Coupled CH₃ tops in N-methylacetamide

In N-methylacetamide (SMILES CNC(C)=O), with the dihedral O–C–N–C near 0°, top 1 is a CH₃ on N and top 2 a CH₃ on C. Let φᵢ be top i's angle from the potential's minimum, right-handed about the bond that points out to it. With pᵢ = −i∂/∂φᵢ, yᵢ = 1 − cos 3φᵢ and sᵢ = sin 3φᵢ, the model on the torus is, in cm⁻¹,

H = 5.59p₁² + 5.57p₂² − 0.66p₁p₂ + 17y₁ + 56y₂ − y₁y₂ + 6s₁s₂.

The potential was fitted to MP2/def2-TZVP energies of relaxed structures (rms error 6 cm⁻¹), and the kinetic terms come from the moments of inertia; the rounded numbers define H. Each pᵢ is conserved modulo 3. Let E(σ₁,σ₂) be the lowest level with pᵢ ≡ σᵢ, and bound E(0,0), E(1,0), E(0,1), E(1,1) and E(1,−1) well enough to order them. All claims are about this model, not about experiment.

Bounds, including derived ones and the separated tops' levels, are rounded outwards (lower ones down, upper ones up), unless marked ≈. The percentage comes from the printed numbers.

First separate the tops, using −0.66p₁p₂ ≥ −0.33(p₁² + p₂²), −y₁y₂ ≥ −0.5(y₁² + y₂²) and 6s₁s₂ ≥ −3(s₁² + s₂²), with y² = 2y − s². Then H ≥ h₁ + h₂, with h₁ = 5.26p₁² + 16y₁ − 2.5s₁² and h₂ = 5.24p₂² + 55y₂ − 2.5s₂². Plane waves with a bounded tail give their two lowest levels from below: h₁ has 12.211 and 61.017 for σ = 0, and 15.999 and 38.378 for σ = ±1; h₂ has 31.212 and 95.096 for σ = 0, and 32.009 and 84.745 for σ = ±1. The sum of the two tops' lowest levels bounds a sector's lowest level. The smaller sum with one top excited, β, bounds its next level.

sector | separable bound | β
(0,0) | 43.423 | 92.229
(1,0) | 47.211 | 69.59
(0,1) | 44.22 | 93.026
(1,1) | 48.008 | 70.387
(1,−1) | 48.008 | 70.387

Against the upper bound E(0,0) ≤ 47.2696957 found below, this is 3.85 too low (8.1% of E(0,0), in 300 ms), whereas the product state closest to the last Ritz vector below gives E(0,0) ≤ 47.360, 0.090 higher. Switching on one coupling at a time (uncertified), −0.66p₁p₂ moves the level by −0.0038 and leaves a slack of 0.95; −y₁y₂ moves the level by −0.25 and leaves a slack of 0.37; 6s₁s₂ moves the level by −0.056 and leaves a slack of 2.6.

In waves with pᵢ = σᵢ + 3kᵢ, the diagonal is the kinetic energy plus 72, and the elements for a step in (p₁, p₂) are −8 for ±(3, 0), −27.5 for ±(0, 3), −1.75 for ±(3, 3) and 1.25 for ±(3, −3). Keep |kᵢ| ≤ M. The Ritz vector's mean and variance, evaluated exactly, go into Temple's inequality with β. In the table it first beats the separable bound at M = 1, where it is 48.112 − 180.84/(92.229 − 48.112) ≈ 44.01 for E(0,0). Differences between sectors are taken before the levels' bounds are rounded.

M | E(0,0) | E(1,0) − E(0,0) | E(0,1) − E(0,0) | E(1,1) − E(1,−1) | time
1 | [44.0, 48.2] | [−7, 9] | [−5, 6] | [−16, 17] | 9 ms
2 | [47.211, 47.276] | [3.84, 4.08] | [0.77, 1.01] | [−0.50, 0.37] | 10 ms
3 | [47.26948, 47.26971] | [4.0094, 4.0103] | [0.9284, 0.9296] | [−0.0867, −0.0819] | 30 ms
4 | [47.2696954, 47.2696957] | [4.0100, 4.0101] | [0.92929, 0.92930] | [−0.084458, −0.084449] | 50 ms

The sign of E(1,0) − E(0,0) is fixed at M = 2, the sign of E(0,1) − E(0,0) is fixed at M = 2 and the sign of E(1,1) − E(1,−1) is fixed at M = 3. The last row's bounds also put E(1,0) − E(0,1) in [3.0807, 3.0808] and E(1,1) − E(1,0) in [0.87149, 0.87151], so the order in N-methylacetamide is E(0,0) < E(0,1) < E(1,0) < E(1,1) < E(1,−1). The splitting E(1,0) − E(0,0) is 120.21 to 120.22 GHz. For independent tops the splittings would add; here the mean of E(1,±1) departs from that by an amount in [−0.0156, −0.0155]. Alone, and uncertified, −0.66p₁p₂ would make E(1,1) − E(1,−1) equal to −0.080, and 6s₁s₂ to −2.3×10⁻⁶.

Gaps and ratios use the printed bounds unless stated. Intermediate decimals and uncertified values are each rounded from full precision. The conclusions use the row M = 4.